Quantum free energy of a double well with a promoting mode at T = 1/3

With ħ and Boltzmann's constant 1, H = (p_x² + p_y²)/2 + V on the whole plane, and V = −4x² + y² + (x² − (1/2)y)² + (1/2)x⁴. Bound F = −T ln Z, where Z = tr e^(−H/T).

Bounds are rounded outwards (lower ones down, upper ones up), and the gaps between them come from the printed numbers, unless stated otherwise.

Expanded, V = (3/2)x⁴ − x²y − 4x² + (5/4)y².

Take a Gaussian state centred at (26/25, 12/25) with covariances [7/50, 1/25; 1/25, 17/50] in position and [13/7, −3/14; −3/14, 11/14] in momentum. By Wick, ⟨x⁴⟩ ≈ 2.1372, ⟨x²y⟩ ≈ 0.66957, ⟨x²⟩ ≈ 1.2216 and ⟨y²⟩ ≈ 0.5704, so ⟨H⟩ ≈ 1.32143 + 3.20580 − 0.66957 − 4.88640 + 0.71300 ≈ −0.31574. The covariances' product has eigenvalues (n + ½)² = (357 − √29)/1400, (357 + √29)/1400, and those Bose occupations give the entropy S = Σ[(n + 1)ln(n + 1) − n ln n] ≈ 0.05929. Any state has ⟨H⟩ − TS ≥ F (Gibbs–Bogoliubov), so F ≤ −0.3355.

Oscillator states |n,m⟩ of frequencies 18/5 and 8/5 about (21/20, 1/2) have ⟨H⟩ ≈ 0.17361n² + 3.4799n + 1.5813m − 0.29494, whose lowest values are −0.295, 1.286, 2.868, 3.359, 4.449, 4.940. By Peierls's inequality their Boltzmann factors sum to at most Z, so all those with n, m ≤ 17 together give F ≤ −0.2978.

From below, V = (1/7)x² + y² − (9/7)y − 283/98 + P with P = (x² − (1/2)y − 9/7)² + (1/2)(x² − 11/7)² ≥ 0. Dropping P lowers every level, and leaves a harmonic well with floor −647/196 at (0, 9/14) and ω² = 2/7, 2. The floor plus Σ T ln(2 sinh(ω/2T)), about −3.30102 + 0.19239 + 0.70228, gives F ≥ −2.4064.

Golden–Thompson, tr e^(A+B) ≤ tr e^A e^B, puts F above its classical value: Z ≤ (T/2π) ∫e^(−V/T). The first factor is 0.053052, and interval arithmetic puts the integral at most 6924.5, so F ≥ −1.9688.

Jensen's inequality for paths about their centroid (Feynman–Hibbs) smears V with variance 1/(12T) = 1/4 into (3/2)x⁴ − x²y − (7/4)x² + (5/4)y² − (1/4)y − 13/32. The same formula then bounds Z from below, with an integral of at least 27.747, so F ≤ −0.1288.

Another split, picked for its gap in a larger basis, is V = (5/3)x² + y² − (5/3)y − 11/2 + P with P = (x² − (1/2)y − 5/3)² + (1/2)(x² − 7/3)². Now keep P, and let Π project on the harmonic well's states of few quanta. The levels of ΠHΠ bound F from above. Replacing P by the smaller PΠ(ΠPΠ)⁻¹ΠP (Bazley–Fox) bounds it from below, and changes only finitely many harmonic levels, so the rest sum exactly. Gaps are relative to the estimated mean energy above V's minimum, Δ ≈ 2.65.
quanta | states | F ≥ | F ≤ | gap/Δ | time
1 | 3 | −2.041 | 0.430 | 93% | <0.01 s
2 | 6 | −1.025 | −0.375 | 25% | <0.01 s
4 | 15 | −0.755 | −0.513 | 9.1% | <0.01 s
6 | 28 | −0.677 | −0.632 | 1.7% | <0.01 s
8 | 45 | −0.666 | −0.647 | 0.72% | <0.01 s
12 | 91 | −0.6611 | −0.6595 | 0.060% | 0.02 s
16 | 153 | −0.66057 | −0.66034 | 0.0087% | 0.05 s
22 | 276 | −0.6605124 | −0.6605057 | 0.00025% | 0.2 s
30 | 496 | −0.6605109 | −0.6605105 | 1.5×10⁻⁵% | 0.7 s
With 45 states the first levels lie in [−0.533, −0.523], [−0.28, −0.24], [0.85, 0.89], [1.19, 1.25], [2.22, 2.30], [2.28, 2.33]. With the first split, 45 states would leave an unrounded gap of 32% of Δ.

These are the bounds on F over a range of temperatures, with each simple method's parameters chosen anew.
T | harmonic: F ≥ | classical: F ≥ | 496 states | Gaussian: F ≤ | Peierls: F ≤ | Hibbs: F ≤
2/3 | −2.781 | −1.807 | [−0.964, −0.963] | −0.412 | −0.359 | −0.788
1/3 | −2.407 | −1.969 | [−0.661, −0.660] | −0.335 | −0.297 | −0.128
1/6 | −2.311 | −2.290 | [−0.562, −0.561] | −0.332 | −0.294 | 0.397
1/12 | −2.292 | −2.568 | [−0.534, −0.533] | −0.332 | −0.295 | 2.096